A sum of squares for the XYZ model on a star with six arms

Each site has a spin ½ with Pauli matrices X, Y, Z, and a string is a product of these. Enclose the lowest eigenvalue E₀ of
  (a) H = −X₁X₂ − X₁X₃ − X₁X₄ − X₁X₅ − X₁X₆ − X₁X₇ − Y₁Y₂ − Y₁Y₃ − Y₁Y₄ − Y₁Y₅ − Y₁Y₆ − Y₁Y₇ + Z₁Z₂ + Z₁Z₃ + Z₁Z₄ + Z₁Z₅ + Z₁Z₆ + Z₁Z₇
  (b) H = −X₁X₂ − X₁X₃ − X₁X₄ − X₁X₅ − X₁X₆ − X₁X₇ − 3Y₁Y₂ − 3Y₁Y₃ − 3Y₁Y₄ − 3Y₁Y₅ − 3Y₁Y₆ − 3Y₁Y₇ + 2Z₁Z₂ + 2Z₁Z₃ + 2Z₁Z₄ + 2Z₁Z₅ + 2Z₁Z₆ + 2Z₁Z₇

Bounds are rounded outwards (lower ones down, upper ones up). Percentages come from the rounded numbers as printed.

(a) Giving each term its own lowest eigenvalue, E₀ ≥ −18. The aim is to write the energy as a constant plus squares A†A, whose means cannot be negative. H is unchanged by the site permutations (2 3 4 5 6 7) and (2 3). Average the ground state over the group that these generate, and write ≃ between operators that then have equal means. Then H ≃ −6X₁X₂ − 6Y₁Y₂ + 6Z₁Z₂. In A†A, two strings with real coefficients leave a cross term only if they commute, and a relative factor i reverses that. Take
  A₁ = 5 − X₁X₂ − X₁X₃ − X₁X₅ − X₁X₇ − 2Y₁Y₂ + Y₁Y₃ − Y₁Y₄ − Y₁Y₅ − Y₁Y₆ + Z₁Z₂ + Z₁Z₄ + Z₁Z₆ + Z₁Z₇ − 2iY₁Z₂X₃ + 2iY₁X₂Z₃
    A₁†A₁ = 49 − 6X₁X₂ − 14X₁X₃ − 10X₁X₅ − 10X₁X₇ − 18Y₁Y₂ + 10Y₁Y₃ − 10Y₁Y₄ − 10Y₁Y₅ − 10Y₁Y₆ + 2Z₁Z₂ + 10Z₁Z₄ + 10Z₁Z₆ + 10Z₁Z₇ − 10X₂X₃ + 2X₂X₅ + 2X₂X₇ + 6Z₁Z₃ + 2X₃X₅ + 2X₃X₇ + 2X₅X₇ − 2Z₁Z₅ − 4Z₁Z₂X₃X₅ + 4Z₁X₂Z₃X₅ + 2Y₁Y₇ − 4Z₁Z₂X₃X₇ + 4Z₁X₂Z₃X₇ − 12Y₂Y₃ + 4Y₂Y₄ + 4Y₂Y₅ + 4Y₂Y₆ − 12Z₂Z₃ − 2Y₃Y₄ − 2Y₃Y₅ − 2Y₃Y₆ + 2Y₄Y₅ + 2Y₄Y₆ + 2X₁X₄ + 2Y₅Y₆ + 2X₁X₆ + 2Z₂Z₄ + 2Z₂Z₆ + 2Z₂Z₇ + 2Z₄Z₆ + 2Z₄Z₇ − 4X₁Z₂X₃Z₄ + 4X₁X₂Z₃Z₄ + 2Z₆Z₇ − 4X₁Z₂X₃Z₆ + 4X₁X₂Z₃Z₆ − 4X₁Z₂X₃Z₇ + 4X₁X₂Z₃Z₇ ≃ 49 − 36X₁X₂ − 36Y₁Y₂ + 36Z₁Z₂
Let W = A₁†A₁, and compare it with the energy term by term:
operator | coefficient in W | in 6H
X₁X₂ | −36 | −36
Y₁Y₂ | −36 | −36
Z₁Z₂ | 36 | 36
1 | 49 | 0
So 6H ≃ W − 49. As ⟨W⟩ ≥ 0, E₀ ≥ −49/6 ≥ −8.1667.

For an upper bound, start from the uniform mixture with Z₁Z₂ = Z₁Z₃ = Z₁Z₄ = Z₁Z₅ = Z₁Z₆ = Z₁Z₇ = −1. With c = cos θ and s = sin θ, U = exp(iθG/2) has U†PU = cP + i·sPG if P anticommutes with G. Apply U in turn for
  G = Y₁X₂Z₆, c₁ = 12/13, s₁ = 5/13
  G = Y₁Z₄X₅, c₂ = 12/13, s₂ = 5/13
  G = Y₁Z₃X₆, c₃ = 12/13, s₃ = 5/13
  G = Y₁Z₄X₇, c₄ = 12/13, s₄ = 5/13
Only products of the fixed strings have nonzero means in the starting state, so ⟨X₁X₂⟩ = s₁c₂c₃c₄ = 8640/28561, ⟨X₁X₃⟩ = ⟨X₁X₄⟩ = ⟨Y₁Y₃⟩ = ⟨Y₁Y₄⟩ = 0, ⟨X₁X₅⟩ = c₁s₂c₃c₄ = 8640/28561, ⟨X₁X₆⟩ = c₁c₂s₃c₄ = 8640/28561, ⟨X₁X₇⟩ = c₁c₂c₃s₄ = 8640/28561, ⟨Y₁Y₂⟩ = s₁ = 5/13, ⟨Y₁Y₅⟩ = s₂ = 5/13, ⟨Y₁Y₆⟩ = s₃ = 5/13, ⟨Y₁Y₇⟩ = s₄ = 5/13, ⟨Z₁Z₂⟩ = −c₂c₃c₄ = −1728/2197, ⟨Z₁Z₃⟩ = ⟨Z₁Z₄⟩ = −c₁c₂c₃c₄ = −20736/28561, ⟨Z₁Z₅⟩ = −c₁c₃c₄ = −1728/2197, ⟨Z₁Z₆⟩ = −c₁c₂c₄ = −1728/2197, ⟨Z₁Z₇⟩ = −c₁c₂c₃ = −1728/2197. This gives ⟨H⟩ = −8640/28561 − 8640/28561 − 8640/28561 − 8640/28561 − 5/13 − 5/13 − 5/13 − 5/13 − 1728/2197 − 20736/28561 − 20736/28561 − 1728/2197 − 1728/2197 − 1728/2197 ≤ −7.3466.

Hence −8.1667 ≤ E₀ ≤ −7.3466, a gap of 11% of the trial energy's depth below the spectrum's mean (at 0). Numerically (uncertified) E₀ ≈ −8.0000, so the upper bound has 80% of the slack.

(b) Term by term, E₀ ≥ −36. Average as before. Then H ≃ −6X₁X₂ − 18Y₁Y₂ + 12Z₁Z₂. Take
  A₁ = 10 + 2X₁X₃ − 2X₁X₄ − 2X₁X₅ − 2X₁X₆ − X₁X₇ − 2Y₁Y₂ − 6Y₁Y₃ + Z₁Z₂ + 4Z₁Z₃ + iY₁Z₂X₃ − iY₁X₂Z₃
    A₁†A₁ = 176 + 90X₁X₃ − 40X₁X₄ − 40X₁X₅ − 40X₁X₆ − 20X₁X₇ − 40Y₁Y₂ − 136Y₁Y₃ + 16Z₁Z₂ + 104Z₁Z₃ − 8X₃X₄ − 8X₃X₅ − 8X₃X₆ − 4X₃X₇ + 8X₄X₅ + 8X₄X₆ + 4X₄X₇ + 4Z₁Z₂X₃X₄ − 4Z₁X₂Z₃X₄ + 8X₅X₆ + 4X₅X₇ + 4Z₁Z₂X₃X₅ − 4Z₁X₂Z₃X₅ + 4X₆X₇ + 4Z₁Z₂X₃X₆ − 4Z₁X₂Z₃X₆ + 2Z₁Z₂X₃X₇ − 2Z₁X₂Z₃X₇ + 22Y₂Y₃ − 4X₁X₂ − 8X₂X₃ ≃ 176 − 54X₁X₂ − 176Y₁Y₂ + 120Z₁Z₂ + 22Y₂Y₃
Let W = A₁†A₁:
operator | in W | in 10H
X₁X₂ | −54 | −60
Y₁Y₂ | −176 | −180
Z₁Z₂ | 120 | 120
Y₂Y₃ | 22 | 0
1 | 176 | 0
So 10H ≃ W − 176 − 6X₁X₂ − 4Y₁Y₂ − 22Y₂Y₃. As ⟨W⟩ ≥ 0 and no string's mean exceeds 1 in size, E₀ ≥ (−176 − 6 − 4 − 22)/10 = −104/5 = −20.8.

For an upper bound, start from the uniform mixture with Y₁Y₂ = Y₁Y₃ = Y₁Y₄ = Y₁Y₅ = Y₁Y₆ = Y₁Y₇ = 1. Apply U in turn for
  G = X₁Y₂Z₆, c₁ = 40/41, s₁ = 9/41
  G = Z₁Y₄X₅, c₂ = 40/41, s₂ = 9/41
  G = Z₁X₂Y₇, c₃ = 40/41, s₃ = 9/41
  G = Z₁Y₄X₇, c₄ = 40/41, s₄ = 9/41
Then ⟨X₁X₂⟩ = c₁c₂s₃c₄ = 576000/2825761, ⟨X₁X₃⟩ = ⟨X₁X₄⟩ = ⟨Z₁Z₃⟩ = ⟨Z₁Z₄⟩ = 0, ⟨X₁X₅⟩ = c₁s₂c₃c₄ = 576000/2825761, ⟨X₁X₆⟩ = s₁c₂c₃c₄ = 576000/2825761, ⟨X₁X₇⟩ = c₁c₂c₃s₄ = 576000/2825761, ⟨Y₁Y₂⟩ = c₁c₂c₄ = 64000/68921, ⟨Y₁Y₃⟩ = ⟨Y₁Y₄⟩ = c₁c₂c₃c₄ = 2560000/2825761, ⟨Y₁Y₅⟩ = c₁c₃c₄ = 64000/68921, ⟨Y₁Y₆⟩ = c₂c₃c₄ = 64000/68921, ⟨Y₁Y₇⟩ = c₁c₂c₃ = 64000/68921, ⟨Z₁Z₂⟩ = −s₃ = −9/41, ⟨Z₁Z₅⟩ = −s₂ = −9/41, ⟨Z₁Z₆⟩ = −s₁ = −9/41, ⟨Z₁Z₇⟩ = −s₄ = −9/41. This gives ⟨H⟩ = −576000/2825761 − 576000/2825761 − 576000/2825761 − 576000/2825761 − 3·(64000/68921) − 3·(2560000/2825761) − 3·(2560000/2825761) − 3·(64000/68921) − 3·(64000/68921) − 3·(64000/68921) + 2·(−9/41) + 2·(−9/41) + 2·(−9/41) + 2·(−9/41) ≤ −19.1503.

Hence −20.8 ≤ E₀ ≤ −19.1503, a gap of 8.6% of the trial energy's depth below the spectrum's mean (at 0). Numerically E₀ ≈ −19.7689, so the lower bound has 63% of the slack.